A one-dimensional cluster A₃BC with contact forces

The real line holds three bosons A of mass 3, one particle B of mass 9 and one particle C of mass 1. H = Σpᵢ²/2mᵢ + Σgᵢⱼδ(xᵢ − xⱼ) over ten pairs (ħ = 1), where g(AA) = −1, g(AB) = −3, g(AC) = −1 and g(BC) = 0. Is A₃BC stable, and where is the bottom E of its spectrum?

Decimal bounds, including those on the margin of stability, are rounded outwards (lower ones down, upper ones up). Percentages come from the printed bounds.

A pair of reduced mass μ has the cusp exp(−κ|x|), with κ = −μg: κ(AA) = 1 × 3/2 = 3/2, κ(AB) = 3 × 9/4 = 27/4, κ(AC) = 1 × 3/4 = 3/4 and κ(BC) = 0 × 9/10 = 0. So A₂ is bound at −½ × 3/2 × 1 = −3/4, AB is bound at −½ × 27/4 × 3 = −81/8 and AC is bound at −½ × 3/4 × 1 = −3/8.

Hall–Post: the internal kinetic energy is the sum of the pairs' relative ones with weights (mᵢ + mⱼ)/19, and each weight divides that pair's energy. That gives E ≥ −3 × (3/4)/(6/19) − 3 × (81/8)/(12/19) − 3 × (3/8)/(4/19) = −969/16 = −60.5625.

Barta: E is at least the least Hψ/ψ of any positive ψ. The product ψ of the ten cusps cancels every δ, and decays in each gap at the rate a = Σκ of the pairs spanning it. With vᵢ = −∂ᵢ ln ψ/mᵢ, the ten orderings up to reflection have
ordering | a | v | Hψ/ψ = −Σ½mv² | probability
AAABC | 21/2, 18, 45/2, 9/4 | −7/2, −5/2, −3/2, 9/4, 9/4 | −903/16 | 0.1280
AAACB | 21/2, 18, 45/2, 81/4 | −7/2, −5/2, −3/2, 9/4, 9/4 | −903/16 | 0.0142
AABAC | 21/2, 18, 45/4, 9/4 | −7/2, −5/2, 3/4, 3, 9/4 | −741/16 | 0.2560
AABCA | 21/2, 18, 45/4, 21/2 | −7/2, −5/2, 3/4, 3/4, 7/2 | −783/16 | 0.0549
AACAB | 21/2, 18, 69/4, 81/4 | −7/2, −5/2, 3/4, −1, 9/4 | −837/16 | 0.0186
AACBA | 21/2, 18, 69/4, 21/2 | −7/2, −5/2, 3/4, 3/4, 7/2 | −783/16 | 0.0358
ABAAC | 21/2, 69/4, 45/4, 9/4 | −7/2, −3/4, 2, 3, 9/4 | −687/16 | 0.2671
ABACA | 21/2, 69/4, 45/4, 21/2 | −7/2, −3/4, 2, 3/4, 7/2 | −729/16 | 0.0572
ACAAB | 21/2, 45/4, 69/4, 81/4 | −7/2, −3/4, −2, −1, 9/4 | −783/16 | 0.0297
BAAAC | 81/4, 69/4, 45/4, 9/4 | −9/4, 1, 2, 3, 9/4 | −741/16 | 0.1385
The least value, in AAABC and AAACB, proves E ≥ −903/16 = −56.4375. The probabilities go as 1/Πa, and averaging with their unrounded values gives E ≤ −267351/5660 ≤ −47.2351.

The v need not be a gradient. Squaring ∂ᵢ + mᵢvᵢ proves E ≥ −max Σ½mv² whenever the separation speeds of two neighbours, before and after their exchange, add up to at least −2g: 2 for AA, 6 for AB, 2 for AC and 0 for BC. The optimum rounds to this, with v reversed and negated in mirror images.
ordering | v | Σ½mv²
AAABC | −3.28, −2.28, −1.28, 2.04, 2.15 | 47.43125
AAACB | −3.28, −2.28, −1.28, 2.15, 2.04 | 47.43125
AABAC | −3.44, −2.44, 0.59, 3.27, 2.5 | 47.4116
AABCA | −3.45, −2.45, 0.73, 0.69, 3.46 | 47.451
AACAB | −3.35, −2.35, 0.47, −0.96, 2.16 | 47.60555
AACBA | −3.41, −2.41, 0.64, 0.68, 3.56 | 47.4503
ABAAC | −3.59, −0.84, 2.13, 3.13, 2.64 | 47.49285
ABACA | −3.61, −0.76, 2.06, 1.01, 3.5 | 47.3978
ACAAB | −3.43, −1.11, −1.93, −0.93, 2.22 | 47.3259
BAAAC | −2.27, 0.98, 1.98, 2.98, 2.66 | 47.36765
In AABAC, for instance, AA has 2 × 1 = 2, AB has 3.03 + 2.97 = 6 with ABAAC, BA has 2.68 + 3.32 = 6 with AAABC and AC has −0.77 + 2.77 = 2 with AABCA. Hence E ≥ −47.60555.

For an upper bound, let the rate in a gap depend freely on the two groups that it separates: a = 10.5 for A–A₂BC, 20.3 for B–A₃C, 2.5 for C–A₃B, 17.8 for A₂–ABC, 17.6 for AB–A₂C, 11.7 for AC–A₂B and 21.6 for BC–A₃.
ordering | probability, rounded to sum to 1 | v | Σ½mv² | contacts Σga
AAABC | 0.1359 | −3.5, −73/30, −19/15, 191/90, 2.5 | 53.06 | −10.5 − 17.8 − 64.8 = −93.1
AAACB | 0.0167 | −3.5, −73/30, −19/15, 1.3, 203/90 | 53.40 | −10.5 − 17.8 − 21.6 = −49.9
AABAC | 0.2509 | −3.5, −73/30, 61/90, 46/15, 2.5 | 46.56 | −10.5 − 53.4 − 35.1 − 2.5 = −101.5
AABCA | 0.0597 | −3.5, −73/30, 61/90, 1.2, 3.5 | 48.42 | −10.5 − 53.4 − 10.5 = −74.4
AACAB | 0.0205 | −3.5, −73/30, 0.2, −0.9, 203/90 | 51.39 | −10.5 − 17.8 − 17.6 − 60.9 = −106.8
AACBA | 0.0397 | −3.5, −73/30, 0.2, 71/90, 3.5 | 48.45 | −10.5 − 17.8 − 31.5 = −59.8
ABAAC | 0.2537 | −3.5, −71/90, 59/30, 46/15, 2.5 | 44.21 | −31.5 − 52.8 − 11.7 − 2.5 = −98.5
ABACA | 0.0604 | −3.5, −71/90, 59/30, 1.2, 3.5 | 46.07 | −31.5 − 52.8 − 11.7 − 10.5 = −106.5
ACAAB | 0.0313 | −3.5, −1.2, −59/30, −0.9, 203/90 | 49.01 | −10.5 − 11.7 − 17.6 − 60.9 = −100.7
BAAAC | 0.1312 | −203/90, 0.9, 59/30, 46/15, 2.5 | 47.14 | −60.9 − 17.6 − 11.7 − 2.5 = −92.7
The unrounded entries give E ≤ −47.3228, and sums of 3, 8 and 24 such functions, with identical particles told apart and then symmetrized, give −47.3509, −47.3686 and −47.3749 (2.8 s).

Against E ≤ −47.3749, relative gaps are 28% for Hall–Post, 19% for Barta and 0.12% for the unrounded v, whose bound is −47.4334 (50 ms). Uncertified, the optimum's multipliers (and the trial state) give probability 0.250 (0.255) to AABAC, 0.240 (0.249) to ABAAC and 0.150 (0.143) to AAABC, the trial state's three likeliest orderings, while ⟨δ⟩ is 5.14 (5.17) for AA, 8.16 (8.14) for AB, 2.02 (1.99) for AC and 1.98 (2.00) for BC.

The same bound on the fragments gives thresholds of at least −44.0873 for C + A₃B, at least −26.1853 for A + A₂BC, at least −24.9482 for AC + A₂B, at least −12.0978 for AB + A₂C, at least −11.3321 for A₂ + ABC, at least −5.5416 for B + A₃C and −3 for BC + A₃. So A₃BC is stable, by at least 3.2876, or about 6.9% of |E|.